Raising a 2-RDM bound without knowing the answer: 7 electrons in 6 orbitals of VNO⁺ with its N–O bond stretched to 1.30 Å

VNO⁺, with its N–O bond stretched from 1.17 to 1.30 Å. It lies along z. Bond lengths in Å: V–N 1.71. We keep 7 electrons in 6 atom-centred combinations of ROHF/def2-SVP orbitals of the quartet, and freeze the other 30. They are 1 = px(N), 2 = px(O), 3 = py(N), 4 = py(O), 5 = dz²(V), 6 = dxz(V).

H = Σ h_pq E_pq + ½ Σ (pq|rs)(E_pq E_rs − δ_qr E_ps), where E_pq = a_p†a_q + b_p†b_q, and a and b annihilate up and down electrons. Our bounds are for this finite model, defined by these rounded integrals, with h_pq = h_qp, (pq|rs) = (qp|rs) = (rs|pq) and all others zero. All energies are in millihartree.
h11 = −3178, h22 = −3397, h33 = −3109, h44 = −3389, h55 = −2209, h66 = −2182, h12 = −117, h16 = −74, h26 = 13, h34 = −138
(11|11) = 675, (11|22) = 352, (11|33) = 568, (11|44) = 346, (11|55) = 307, (11|66) = 311, (22|22) = 819, (22|33) = 325, (22|44) = 730, (22|55) = 187, (22|66) = 179, (33|33) = 592, (33|44) = 331, (33|55) = 330, (33|66) = 329, (44|44) = 804, (44|55) = 191, (44|66) = 182, (55|55) = 644, (55|66) = 627, (66|66) = 683
(12|12) = 4, (13|13) = 30, (14|14) = 1, (15|15) = 6, (16|16) = 7, (23|23) = 1, (24|24) = 41, (25|25) = 1, (34|34) = 5, (35|35) = 7, (36|36) = 3, (45|45) = 1, (56|56) = 17
(11|12) = 1, (11|16) = −4, (11|26) = −2, (11|34) = 7, (22|12) = −5, (22|34) = 10, (33|16) = −3, (33|26) = −1, (33|34) = 5, (44|12) = −4, (44|16) = −1, (44|34) = 11, (55|12) = −6, (55|16) = −24, (55|26) = 5, (55|34) = −16, (66|12) = −7, (66|16) = −26, (66|26) = 5, (66|34) = −16
(12|34) = 3, (13|14) = 1, (13|24) = 3, (13|36) = 1, (14|23) = 1, (15|25) = −1, (16|26) = −1, (35|45) = −1, (36|46) = −1

We want a good lower bound on the energy E of the lowest quartet, and will compare with a trial state only at the end. The variational 2-RDM (two-electron reduced density matrix) lower bound, or bootstrap, is a semidefinite program. Its unknowns are the one- and two-body moments (expectation values), and it minimizes ⟨H⟩ under conditions that the true state meets. The moments that it finds, the minimizer, need not be those of any state. They can be taken real, and averaged over spin rotations and the changes of orbitals' signs that leave H unchanged. For an open shell, averaging over rotations makes the program smaller but the bound weaker. We start with the sum rules ⟨N⟩ = 7, ⟨E_pq N⟩ = 7⟨E_pq⟩ and ⟨S²⟩ = 15/4, and with ⟨O†O⟩ ≥ 0 for every O that removes two electrons (the P condition), adds two (Q) or moves one (G). At each step we try further conditions, going on to larger ones, up to a limit, if none gains much. We shortlist them by their results, and from that list keep the cheapest that gains at least three quarters as much as the best.

For orbital 1, say, n1 = E11, q1 = n1 − 1, S1 is its spin, and s1 and d1 project on single and double occupation. Numbers are computed in floating point unless they are called proved. Proved bounds are rounded outwards. Unproved energies and gains can be off by 1 in their last digit, as we round them so that they add up. Working uses the printed numbers, an expectation value given without working uses the unrounded moments, and a 0 may be a small number rounded.

Step 1. P, Q and G give −13526.471. We show a few of the moments, rounded, in units of 10⁻⁴.
moment | meaning | minimizer
q3 | excess electrons in py(N) | 4945
q4 | excess electrons in py(O) | 4587
q2 | excess electrons in px(O) | 3995
q2q3 | excess electrons in px(O) times excess electrons in py(N) | 3244
q1q4 | excess electrons in px(N) times excess electrons in py(O) | 2572
q4n6 | excess electrons in py(O) times electrons in dxz(V) | 1722
S1·S6 | spin correlation of px(N) and dxz(V) | −1489
S2·S5 | spin correlation of px(O) and dz²(V) | 1377
S4·S5 | spin correlation of py(O) and dz²(V) | 1330
E21 | an electron from px(N) to px(O) | 4980
E61 | an electron from px(N) to dxz(V) | 4590
E43 | an electron from py(N) to py(O) | 4515

Erdahl's T1 condition is ⟨O†O + OO†⟩ ≥ 0 for any sum O of products of three annihilators. The three-body terms cancel. T2 is like T1, but for products of a creator followed by two annihilators. The negative eigenvalues of the whole T1 matrix, over spin orbitals, add up to −1963 in those units, with most weight on products of the orbitals 156 (15%), 256 (10%), 356 (9%) and 125 (8%). Those of T2 add up to −8813, led by 1†56 (3%), 2†56 (3%), 1†15 (2%) and 5†12 (2%).

To find the numbered tests, we scan thousands of simple inequalities at the minimizer, and pick a few that it breaks, favouring short ones with a large estimated gain.

(1) X = q5 + n6, the electrons in dz²(V) and dxz(V) less 1, takes integer values, so X² ≥ X.
⟨X⟩ = ⟨q5 + n6⟩ = −151 + 3299 = 3148
⟨X²⟩ = ⟨1 + n6 − s5 + 2 d6 + 2 q5n6⟩ = 10000 + 3299 − 9285 + 2(21) + 2(−893) = 2270
⟨½X(X − 1)⟩ = ½(2270) − ½(3148) = −439, which is impossible.

(2) While dz²(V) holds one electron, the other orbitals have spin 1 or 2, to make 3/2 in all. Then S5·S = ½(S² + S5² − (S − S5)²) is 5/4 or −¾. So S5·S ≤ (5/4) s5.
⟨S5·S⟩ = ⟨¾ s5 + S1·S5 + S2·S5 + S3·S5 + S4·S5 + S5·S6⟩ = ¾(9285) + 798 + 1377 + 1260 + 1330 + 454 ≈ 12183
⟨(5/4) s5 − S5·S⟩ = (5/4)(9285) − 12183 ≈ −577, which is impossible.

Braces limit O to some orbitals. Three sets in braces give the orbitals for each of O's three factors. We can ask that a few orbitals have a positive reduced density matrix, with only the electron numbers and spins that the other orbitals can complete. Its higher moments are new unknowns, shared with any other condition on those orbitals.
A condition's cost is its number of Lagrange multipliers: one for an equation or inequality, and r(r + 1)/2 for each spin block with r rows, which makes 2034 for P, Q and G. Its least eigenvalue is that of its matrix at the current minimizer, in the moments' units, with a row for each distinct product of operators. Its gain is the rise in the bound when we add it and solve again. A density matrix has a row for each allowed state. Higher moments are chosen to make the least eigenvalue as large as possible, even where kept conditions share them.
To search for good orbitals for a type of condition, we estimate the gains of many choices, solve with up to three of the most promising, and list the best. Other candidates may just take the orbitals of a numbered test. In all we solve with 13 conditions, and list 7.
condition | cost | least eigenvalue | gain
(2) for every choice of orbitals | 6 | – | 2.240
density matrix of {5,6} | 14 | −63 | 7.045
(1) for every choice of orbitals | 15 | – | 7.044
T1 on {1,5,6} | 37 | −130 | 0.591
T1 on {5}{1,2,6}{2,5,6} | 72 | −235 | 1.291
density matrix of {1,2,6} | 76 | −28 | 3.628
T2 on {3,4}†{1,2}{1,6} | 126 | −154 | 1.301
We keep the density matrix of {5,6}, and the bound rises to −13519.426.

Step 2. The unit is now 10⁻³. From here on we mostly pick moments that have changed a lot, or that a test below depends on.
moment | meaning | last minimizer | minimizer
n6 | electrons in dxz(V) | 330 | 251
s5 | dz²(V) singly occupied | 928 | 998
S1·S6 | spin correlation of px(N) and dxz(V) | −149 | −107
E61 | an electron from px(N) to dxz(V) | 459 | 502
E12E43 | electrons from px(O) to px(N) and from py(N) to py(O) | 425 | 391

The negative eigenvalues of T1 add up to −39, led by 136 (20%), 156 (12%), 126 (12%) and 256 (8%). Those of T2 add up to −273, led by 1†24 (3%), 1†15 (3%), 4†16 (3%) and 1†13 (2%).

T2′ extends T2 by letting each of its two squares add its own single annihilators, on any of the same orbitals, to O. Doublet or quartet limits O to that spin.
We solve with 24 conditions, and list 12.
condition | cost | least eigenvalue | gain
T1 on {1,2,6} | 37 | −1.6 | 0.064
T2 on {4}†{1,6}{1,2,6} | 42 | −5.0 | 0.369
quartet T2 on {1,2,6} | 45 | −0.57 | 0.004
T1 on {3}{1,2,6}{1,2,6} | 51 | −4.6 | 0.244
density matrix of {2,3,4} | 76 | −0.57 | 0.773
T1 on {1,2,5,6} | 220 | −5.3 | 0.392
density matrix of {1,2,4,6} | 372 | −0.57 | 3.109
quartet T2 on {1,2,3,4,6}†{1,4,6}{2,4,6} | 465 | −0.90 | 0.010
T2 on {3,4}†{1,2,6}{2,5,6} | 484 | −4.8 | 0.935
T2′ on {3,4,5} | 606 | −4.2 | 0.161
T1 on {1,2,3,5,6} | 875 | −5.3 | 0.634
quartet T2 on {1,2,3,4,6} | 1275 | −1.0 | 0.014
We keep the density matrix of {1,2,4,6}, and the bound rises to −13516.317.

Step 3. The unit is now 10⁻⁴.
moment | meaning | last minimizer | minimizer
n6 | electrons in dxz(V) | 2513 | 2222
S1·S2 | spin correlation of px(N) and px(O) | −816 | −626
S1·S6 | spin correlation of px(N) and dxz(V) | −1069 | −875
E31² | a pair from px(N) to py(N) | −68 | −93
E42E13 | electrons from px(O) to py(O) and from py(N) to px(N) | −3374 | −3437

The negative eigenvalues of T1 add up to −105, led by 256 (27%), 156 (15%), 556 (12%) and 456 (7%). Those of T2 add up to −466, led by 2†25 (5%), 2†35 (4%), 1†15 (4%) and 5†55 (4%).

We solve with 14 conditions, and list 8.
condition | cost | least eigenvalue | gain
T1 on {1,2,5,6} | 220 | −20 | 0.133
density matrix of {1,2,5,6} | 372 | −2.3 | 1.302
T2 on {3,4}†{1,2,6}{2,5,6} | 484 | −11 | 0.090
T2 on {1,2,3,5,6}†{5}{1,2,3,5,6} | 1245 | −28 | 0.162
all of T1 | 2695 | −21 | 0.177
T2 on {3,4,6}†{1,2,3,6}{1,2,3,4,6} | 3093 | −17 | 0.138
T2′ on {1,2,4,5,6} | 10455 | −35 | 0.443
T2 on {1,2,3,4,5,6}†{1,2,3,4,5}{1,2,3,4,5} | 13155 | −13 | 0.235
We keep the density matrix of {1,2,5,6}, and the bound rises to −13515.015.

Step 4.
moment | meaning | last minimizer | minimizer
n6 | electrons in dxz(V) | 2222 | 2078
S1·S2 | spin correlation of px(N) and px(O) | −626 | −573
S1·S6 | spin correlation of px(N) and dxz(V) | −875 | −814
E62 | an electron from px(O) to dxz(V) | −252 | −266
E61² | a pair from px(N) to dxz(V) | 645 | 524

The negative eigenvalues of T1 add up to −53, led by 136 (36%), 146 (12%), 356 (11%) and 126 (7%). Those of T2 add up to −342, led by 6†36 (4%), 3†16 (3%), 3†35 (3%) and 1†13 (3%).

We solve with 5 conditions, and list 4.
condition | cost | least eigenvalue | gain
density matrices of {1,2,3}, {1,3,4}, {2,3,4} and {3,4,5} | 304 | −1.0 | 0.178
density matrix of {1,2,3,4} | 372 | −0.88 | 0.425
all of T1 | 2695 | −11 | 0.193
T2′ on {1,2,4,5,6} | 10455 | 0.18 | 0.000
The last addition has cut the gain of T2′ on {1,2,4,5,6} from 0.443 to 0.000. We keep the density matrix of {1,2,3,4}, and the bound rises to −13514.590.

We stop here, as the conditions' gains have become small next to their total so far.

How much is still missing? The bound has risen by 11.881, while the sum of T2's negative eigenvalues, in units of 10⁻⁴, has gone from −8813 to −63. But that sum can't see what T2 itself misses, so a small one doesn't mean a small gap. To know, we need an upper bound.
A configuration lists the number of electrons in each orbital. The upper bound comes from a trial state, here the lowest quartet eigenvector, at −13514.469. Its main configurations, with their weights rounded down, are 122110 31.0%, 211210 28.0%, 212110 13.2%, 111211 8.9%, 121210 7.5%, 112111 4.6%. So the gap was 12.002 and is now 0.121, with 99% of it closed.

These four additions cost 1130. Leaving out each addition in turn would lose 0.000, 0.072, 0.889 and 0.425. So the density matrix of {5,6} could now be dropped. For comparison, P, Q and G would leave 10.377 with all of T1 at a cost of 2695, or 2.465 with all of T2′ at a cost of 30201.

For the member of the multiplet with Sz = S, which S₊ annihilates, instead of the average over rotations, P, Q and G alone would cost 5772 and leave an energy gap of 0.322.

For the conditions that we kept, the Lagrange multipliers write H as a constant plus terms with nonnegative expectation values (a sum-of-squares certificate, too long to print). Rounding them and the trial state, checking in exact arithmetic and rounding the result outwards proves −13514.591 ≤ E ≤ −13514.469.
Evaluating the certificate in the trial state shows where the remaining gap is, rounded so as to add up: 0.003 in P, 0.008 in Q, 0.067 in G, 0.002 in the density matrix of {1,2,4,6}, 0.033 in the density matrix of {1,2,5,6} and 0.008 in the density matrix of {1,2,3,4}. The other condition has under 0.001.